Hydrogen near a hard hyperbolic hollow

Let r₁ and r₂ be the distances from z = −5 and z = 5 on the axis. An electron is kept to r₁ − r₂ > 8, with ψ = 0 on the boundary and H = −½∇² − 1/r₂, in atomic units. Enclose E, the lowest level with L_z = 1, in the 3D continuum.

Bounds are rounded outwards (lower ones down, upper ones up), as are the least and greatest ratios before they are added. Gaps come from the printed numbers.

Removing the wall gives E ≥ −1/8.

With ξ, η = (r₁ ± r₂)/10 and ψ = (x + iy) f(ξ)g(η), 2r₁r₂(H − ε)ψ/ψ = α(ξ) + β(η), where
  αf = (1 − ξ²)f″ − 4ξf′ − (50εξ² + 10ξ)f,
  βg = (η² − 1)g″ + 4ηg′ + (50εη² − 10η)g.
For positive f and g that vanish at the wall, min α + min β ≥ 0 proves E ≥ ε, and max α + max β ≤ 0 proves E ≤ ε, since (H − ε)ψ/ψ then has one sign (Barta). Write ε = −p²/50. Put t = (ξ − 1)/(ξ + 1) in f and η = 1 − 0.2t in g, with derivatives in t from now on. The form f = e^(−pξ)(ξ + 1)^σ u(t), with σ = 5/p − 2, keeps α bounded. When a quotient's numerator and denominator are expanded in t^j(1 − t)^(n − j), it is a weighted mean of the ratios of their coefficients.

At p = 0.904:
  12769αu = −(12769t − 25538t² + 12769t³)u″ − (25538 + 18463.296t − 90174t²)u′ − (161256.264896 + 204288t)u,
  u = 1 + 5t + 5t² + t³,
  α = (−288946.264896 − 1485955.80448t − 1459332.28448t² − 310808.152896t³ − 10380t⁴)/[12769(1 + 5t + 5t² + t³)],
  with ratios −288946.264896/12769 ≈ −22.629, −2641740.864064/114921 ≈ −22.987, −7650877.287296/331994 ≈ −23.045, −8843125.19488/383070 ≈ −23.085, −3555422.506752/153228 ≈ −23.203.
  βg = −(10t − t²)g″ − (20 − 4t)g′ − (10.817216 − 2.3268864t + 0.03268864t²)g, and a finite β needs g″(1) = −(16/9)g′(1),
  g = (1 − t)(99 − 70t + 18t² − 2t³) = 99 − 169t + 88t² − 20t³ + 2t⁴,
  β = (2309.095616 − 1588.4331264t + 343.17188864t² + 9.806592t³ − 5.24216832t⁴ + 0.06537728t⁵)/(99 − 70t + 18t² − 2t³),
  with ratios 2309.095616/99 ≈ 23.324, 9957.0449536/425 ≈ 23.428, 17080.39554304/728 ≈ 23.462, 14599.67965952/622 ≈ 23.472, 6235.632256/265 ≈ 23.531, 1068.4641792/45 ≈ 23.744.
Since −23.21 + 23.32 > 0, E ≥ −0.016345.

At p = 0.894:
  199809αu = −(199809t − 399618t² + 199809t³)u″ − (399618 + 321629.016t − 1435764t²)u′ − (2559642.470076 + 3297118t)u,
  u = 1 + 6t + 6t² + 2t³,
  α = (−4957350.470076 − 27777870.916456t − 30385527.012456t² − 7204891.036152t³ − 377360t⁴)/[199809(1 + 6t + 6t² + 2t³)],
  with ratios −4957350.470076/199809 ≈ −24.810, −47607272.79676/1998090 ≈ −23.826, −143463242.58228/5994270 ≈ −23.933, −171138959.690736/7193124 ≈ −23.792, −70702999.43514/2997135 ≈ −23.590.
  βg = −(10t − t²)g″ − (20 − 4t)g′ − (10.799236 − 2.3196944t + 0.03196944t²)g,
  g = (1 − t)(119 − 84t + 21t² − 2t³) = 119 − 203t + 105t² − 23t³ + 2t⁴,
  β = (2774.890916 − 1868.8205424t + 332.55735104t² + 16.99748736t³ − 5.31074704t⁴ + 0.06393888t⁵)/(119 − 84t + 21t² − 2t³),
  with ratios 2774.890916/119 ≈ 23.318, 12005.6340376/511 ≈ 23.494, 20606.18434144/875 ≈ 23.550, 17550.65544608/747 ≈ 23.495, 7425.5286912/318 ≈ 23.351, 1250.37840384/54 ≈ 23.155.
Since −23.59 + 23.55 < 0, E ≤ −0.015984.

Polynomials fitted to flatten α and β do better, and are checked exactly. Numerical solutions guide the fits and each ε. The ranges are taken at ε ≈ E, and gaps are relative to the free level's binding 1/8.
degree | range of α | range of β | lower | upper | relative gap | seconds
2 | 0.58 | 20 | −0.021 | −0.008 | 0.10 | 0.1
3 | 0.0056 | 1.3 | −0.01678 | −0.01589 | 0.0071 | 0.2
4 | 9.0e-6 | 0.054 | −0.016175 | −0.016142 | 2.6e-4 | 0.1
6 | 6.1e-10 | 1.6e-5 | −0.0161572638 | −0.0161572540 | 7.8e-8 | 0.1
α and β approach the separation constants −23.44 and 23.44 (uncertified).

Scaling the wall and both foci together:
nucleus's z | lower | upper
3.5 | −0.01451 | −0.01450
4.5 | −0.01556 | −0.01555
5 | −0.01616 | −0.01615
7 | −0.01946 | −0.01945